Two spinless fermions in a row of four wells, in one dimension

Two spinless fermions (ħ = m = 1) move in the continuum on the whole line, in the potential v(x) = −4 exp(−(x + 4.5)²) − 4 exp(−(x + 1.5)²) − 5 exp(−(x − 1.5)²) − 5 exp(−(x − 4.5)²). They have the Rydberg-dressed repulsion w(r) = 0.5/[1 + (r/2)⁶]. E is the lowest level, and E′ the second level.

Bounds, including those on v and orbital energies, are rounded outwards (lower ones down, upper ones up). Gaps come from the printed numbers.

Cutting the line at ±8 with Neumann conditions can only lower E, and v ≥ −0.001 outside. With one or two particles out there, their repulsion dropped and the rest bounded as below, the energy is at least −3.641 − 0.001 = −3.642 or −2 × 0.001 = −0.002. So a lower bound for |x| < 8 holds on the whole line, up to −3.642.

Inside the cuts, orbitals 1 to 6 have energies of at least −3.641, −3.600, −2.820, −2.760, −1.532, −1.197. Dropping w gives E ≥ −3.641 − 3.600 = −7.241.

A preliminary trial state gives E ≤ −7.16. Bazley's inequality w ≥ P[P(w + c)⁻¹P]⁻¹P − c holds for any projection P and shift c > 0. If P keeps the orbital products with energy under the cutoff −7.16 + c, all others stay at or above −7.16, and a finite matrix gives the bound. For the orbitals (1,2) alone, ⟨w⟩ ≈ 0.278 − 0.201 ≈ 0.077 would become 1/1.3027 − 0.7 ≈ 0.068 at c = 0.7. The cutoff −6.46 keeps (1,2) and (1,3), where 1/(w + 0.7) ≈ [[1.303, 0.003], [0.003, 1.384]]. From unrounded entries and orbital energies, H becomes [[−7.1728, −0.0016], [−0.0016, −6.4382]], which gives −7.173. The best trial state's main configurations in the first eight orbitals have these uncertified weights.
orbitals | energy | in that matrix's lowest state | in the best trial state
(1,2) | −3.641 − 3.600 = −7.241 | 1.0000 | 0.9988
(2,5) | −3.600 − 1.532 = −5.132 | left out | 0.0008
(1,6) | −3.641 − 1.197 = −4.838 | left out | 0.0002
all others | – | under 0.0005 | 0.0002

Rayleigh–Ritz with walls at ±8 gives upper bounds, and gaps are relative to w's effect, 0.0738.
c | cutoff | Neumann states | lower | upper | gap | time
0.7 | −6.46 | 2 | −7.1729 | −7.1640 | 12% | 0.11 s
1.5 | −5.66 | 5 | −7.1689 | −7.1640 | 6.6% | 0.099 s
3 | −4.16 | 16 | −7.16736 | −7.16680 | 0.76% | 90 ms
5 | −2.16 | 42 | −7.167194 | −7.167103 | 0.12% | 90 ms
10 | 2.84 | 140 | −7.167168 | −7.167154 | 0.019% | 0.13 s
So −7.167168 ≤ E ≤ −7.167154. The trial state has ⟨w⟩ ≈ 0.0705 and largest natural occupations 1.000, 1.000, under 0.001, under 0.001, with under 0.01, under 0.01, 1.00 and 1.00 particles nearest to x = −4.5, −1.5, 1.5 and 4.5.

The same method encloses the other states.
state | bound without w (inside the cuts) | main orbitals and weight | lower | upper | minus E
second level | −6.461 | (1,3), 86% | −6.4481855 | −6.4481763 | [0.7189685, 0.7189917]
third level | −6.420 | (2,3), 66% | −6.4106473 | −6.4106405 | [0.7565067, 0.7565275]

Other repulsions give:
w | E | E′ − E
0.05/[1 + (r/2)⁶] | [−7.23290, −7.23289] | [0.77478, 0.77480]
0.125/[1 + (r/2)⁶] | [−7.22160, −7.22159] | [0.76637, 0.76639]
0.25/[1 + (r/2)⁶] | [−7.20309, −7.20308] | [0.75119, 0.75121]
0.75/[1 + (r/2)⁶] | [−7.13261, −7.13260] | [0.68642, 0.68644]